Which solvable potential comes closest to a power plus a logarithm?

In the continuum in three dimensions, H = −∇² + V(r) (ħ = 1, mass ½), with V(r) = r + 0.2 ln r. With n radial nodes, bound the levels (n = 0, ℓ = 0), (n = 0, ℓ = 1), (n = 1, ℓ = 0) and (n = 1, ℓ = 1) by pointwise comparison with solvable potentials. Errors, in brackets, are relative to the kinetic energy.

Bounds are rounded outwards (lower ones down, upper ones up). Errors and the gap come from the printed numbers.

Let U be V plus the centrifugal term. If U − W ≥ c everywhere, min–max puts each level above c plus W's level, and U − W ≤ c puts it below. Each c is proved in interval arithmetic, for rounded parameters. Only some of the forms tried are listed. On each side the last is the best, leaving aside any that barely improves on a simpler one. Errors are measured from the middle of the node count's interval.

For n = 0, ℓ = 0, U = r + 0.2 ln r, and a validated node count gives 2.3999 < E < 2.4000, with a kinetic energy near 0.847.
- The Coulomb form, W = s(s − 1)/r² − b/r, has the level −b²/(2n + 2s)². With s = 1 and b = 1.66: W = −1.66/r and U − W ≥ 2.6197, tightest at r ≈ 1.2. Adding −(1.66/2)² ≈ −0.6889 gives E ≥ 1.930 (55%).
- The Pöschl–Teller form, W = α²s(s − 1)/sinh²(αr) − α²b(b + 1) sech²(αr), has the level −α²(b − s − 2n)² if b > s + 2n. With α = 0.42, s = 0.93 and b = 4.05: W = −0.01148364/sinh²(0.42r) − 3.607821 sech²(0.42r) and U − W ≥ 4.0619, tightest at r ≈ 0.58 and 2.1. Adding −(0.42·3.12)² ≈ −1.7171 gives E ≥ 2.344 (6.6%).
- From below, the search found no gain from moving s away from 1 in the Coulomb form.
- The oscillator form, W = s(s − 1)/r² + b²r², has the level b(4n + 2s + 1). With s = 1 and b = 0.597: W = 0.356409r² and U − W ≤ 0.7818, tightest at r ≈ 1.6. Adding 0.597·3 ≈ 1.7910 gives E ≤ 2.573 (20%).
- The trigonometric Rosen–Morse form, W = s(s − 1)α²/sin²(αr) − bα cot(αr), has the level −b²/(2n + 2s)² + α²(n + s)² inside a wall at π/α. With α = 0.75, s = 1.36 and b = 1.88: W = 0.2754/sin²(0.75r) − 1.41 cot(0.75r) and U − W ≤ 1.9687, tightest at r ≈ 0.66 and 2.2. Adding 1.02² − (1.88/2.72)² ≈ 0.5627 gives E ≤ 2.532 (16%).
- From above, the search found no gain from moving s away from 1 in the oscillator form.
The gap is 22%. This is how far the two best curves lie from U:
r | 0.38 | 0.8 | 1.4 | 2.2 | 3.1
probability inside r | 2% | 15% | 49% | 85% | 98%
Pöschl–Teller, below | 0.089 | 0.021 | 0.035 | 0.003 | 0.194
trigonometric Rosen–Morse, above | 0.453 | 0.016 | 0.059 | 0.00005 | 0.486

For n = 0, ℓ = 1, U = r + 0.2 ln r + 2/r², and a validated node count gives 3.5068 < E < 3.5069, with a kinetic energy near 1.19.
- Coulomb, with s = 2 and b = 4.17: W = 2/r² − 4.17/r and U − W ≥ 4.222, tightest at r ≈ 1.9. Adding −(4.17/4)² ≈ −1.087 gives E ≥ 3.13 (32%).
- Pöschl–Teller, with α = 0.26, s = 1.87 and b = 8.34: W = 0.10997844/sinh²(0.26r) − 5.26574256 sech²(0.26r) and U − W ≥ 6.3156, tightest at r ≈ 1.2 and 2.9. Adding −(0.26·6.47)² ≈ −2.8298 gives E ≥ 3.485 (1.8%).
- Oscillator, with s = 2 and b = 0.493: W = 2/r² + 0.243049r² and U − W ≤ 1.182, tightest at r ≈ 2.2. Adding 0.493·5 ≈ 2.465 gives E ≤ 3.65 (12%).
- Trigonometric Rosen–Morse, with α = 0.48, s = 2.6 and b = 4.54: W = 0.958464/sin²(0.48r) − 2.1792 cot(0.48r) and U − W ≤ 2.7554, tightest at r ≈ 1.3 and 2.9. Adding 1.248² − (4.54/5.2)² ≈ 0.7952 gives E ≤ 3.551 (3.7%).

For n = 1, ℓ = 0, U = r + 0.2 ln r, and a validated node count gives 4.2532 < E < 4.2533, with a kinetic energy near 1.43.
- Pöschl–Teller, with α = 0.28, s = 0.92 and b = 8.02: W = −0.00577024/sinh²(0.28r) − 5.67148736 sech²(0.28r) and U − W ≥ 6.2094, tightest at r ≈ 0.55 and 3.4. Adding −(0.28·5.1)² ≈ −2.0392 gives E ≥ 4.170 (5.8%).
- Oscillator, with s = 1 and b = 0.436: W = 0.190096r² and U − W ≤ 1.516, tightest at r ≈ 2.8. Adding 0.436·7 ≈ 3.052 gives E ≤ 4.57 (22%).
- Trigonometric Rosen–Morse, with α = 0.53, s = 1.58 and b = 3.16: W = 0.25741676/sin²(0.53r) − 1.6748 cot(0.53r) and U − W ≤ 2.982, tightest at r ≈ 0.68 and 3.5. Adding 1.3674² − (3.16/5.16)² ≈ 1.495 gives E ≤ 4.48 (16%).

For n = 1, ℓ = 1, U = r + 0.2 ln r + 2/r², and a validated node count gives 5.0946 < E < 5.0947, with a kinetic energy near 1.70.
- Coulomb, with s = 2 and b = 6.98: W = 2/r² − 6.98/r and U − W ≥ 5.474, tightest at r ≈ 2.5. Adding −(6.98/6)² ≈ −1.353 gives E ≥ 4.12 (57%).
- Pöschl–Teller, with α = 0.21, s = 1.85 and b = 11.9: W = 0.06934725/sinh²(0.21r) − 6.769791 sech²(0.21r) and U − W ≥ 7.9098, tightest at r ≈ 1.2 and 4.0. Adding −(0.21·8.05)² ≈ −2.8578 gives E ≥ 5.052 (2.5%).
- Oscillator, with s = 2 and b = 0.396: W = 2/r² + 0.156816r² and U − W ≤ 1.833, tightest at r ≈ 3.4. Adding 0.396·9 ≈ 3.564 gives E ≤ 5.40 (18%).
- Trigonometric Rosen–Morse, with α = 0.4, s = 2.73 and b = 5.85: W = 0.755664/sin²(0.4r) − 2.34 cot(0.4r) and U − W ≤ 3.5799, tightest at r ≈ 1.1 and 4.1. Adding 1.492² − (5.85/7.46)² ≈ 1.61112 gives E ≤ 5.192 (5.7%).

By these comparisons, the step from (n = 0, ℓ = 1) up to (n = 1, ℓ = 0) is between 0.61 and 1.00, which proves their order.